Ground-state phase diagram of the hard-core lattice gas on the centred rectangular lattice

The infinite centred rectangular lattice consists of the integer points (x, y) with x + y even, with metric R² = x² + 2y². Each site has an occupation n = 0 or 1, and H = Σ V nᵢnⱼ − Σ μ nᵢ, counting each pair once, with couplings labelled by symmetry class. No two particles may form a pair of class 1, 2 or 3.

class | R² | example | pairs per site
1 | 3 | (0,0) to (1,1) | 2
2 | 4 | (0,0) to (2,0) | 1
3 | 8 | (0,0) to (0,2) | 1
4 | 11 | (0,0) to (3,1) | 2
5 | 12 | (0,0) to (2,2) | 2

Bound the ground-state energy per site, E₀, for all real V₄, V₅ and μ.

With spatial averages θ = ⟨n⟩ and P = ⟨nᵢnⱼ⟩, the energy per site is E = −μθ + 2V₄P₄ + 2V₅P₅. An inequality that holds in every state of a small cluster can be averaged over all the cluster's symmetry images. That makes it a linear constraint on these moments in any configuration, periodic or not. Below, a, b, c, … are the values on a cluster's sites, in order, and brackets give the classes of their pairs.

On the triangle a (0,0), b (3,1), c (0,2) [ac excluded; ab, bc in class 4], the integer N = a−b+c has ⟨N⟩ = θ and ⟨N²⟩ = 3θ − 4P₄, so N(N−1) ≥ 0 gives L₁ = θ − 2P₄ ≥ 0.
On the triangle a (1,−1), b (0,0), c (3,1) [ab excluded; bc in 4; ac in 5], (a+b−c)(a+b−c−1) ≥ 0 gives L₂ = θ − P₄ − P₅ ≥ 0.
On a (0,0), b (2,0), c (−1,1), d (1,1), e (0,2), f (2,2) [ab, ac, ad, ae, bd, bf, cd, ce, de, df, ef excluded; bc, cf in 4; af, be in 5], N = a+b+c+d+e+f has ⟨N⟩ = 6θ and ⟨N²⟩ = 6θ + 4P₄ + 4P₅, so (N−1)(N−2) ≥ 0 gives L₃ = 1 − 6θ + 2P₄ + 2P₅ ≥ 0.

These, with the obvious P₄ ≥ 0 and P₅ ≥ 0, enclose a polytope with 5 vertices. As E is linear, its least value at a vertex bounds E₀ from below.

vertex | k with Lₖ = 0 | θ | P₄ | P₅ | E
I | 1, 2 | 0 | 0 | 0 | 0
II | 1, 2, 3 | 1/4 | 1/8 | 1/8 | (V₄ + V₅ − μ)/4
III | 2, 3 | 1/4 | 0 | 1/4 | (2V₅ − μ)/4
IV | 1, 3 | 1/5 | 1/10 | 0 | (V₄ − μ)/5
V | 3 | 1/6 | 0 | 0 | −μ/6

Periodic structures realize these:
I: the empty lattice.
II: particles only where 3x − y ≡ 0 mod 8 (4-site cell).
III: particles only at (0,0), with periods (2,2), (2,−2) (4-site cell).
IV: particles only where 2x + y ≡ 0 mod 5 (5-site cell).
V: particles only where 3x − y ≡ 0 mod 12 (6-site cell).

As all 5 are realized, the bound is always exact. A realized vertex is a ground state wherever no adjacent vertex (in brackets) is lower:
I: V₄ + V₅ ≥ μ (II), 2V₅ ≥ μ (III), V₄ ≥ μ (IV), μ ≤ 0 (V).
II: μ ≥ V₄ + V₅ (I), V₅ ≥ V₄ (III), μ ≥ V₄ + 5V₅ (IV).
III: μ ≥ 2V₅ (I), V₄ ≥ V₅ (II), μ ≥ 6V₅ (V).
IV: μ ≥ V₄ (I), V₄ + 5V₅ ≥ μ (II), μ ≥ 6V₄ (V).
V: μ ≥ 0 (I), 6V₅ ≥ μ (III), 6V₄ ≥ μ (IV).

The last table starts from the box in which each moment has its own range, and admits the Lₖ by cluster size. It counts the region's vertices and those that a structure realizes. The searches whose results were kept took under 0.01 s, with candidate clusters and inequalities already listed.

inequalities | vertices | realized | relative volume
none | 8 | 1 | 823
up to 3 sites | 5 | 1 | 103
up to 6 sites | 5 | 5 | 1.00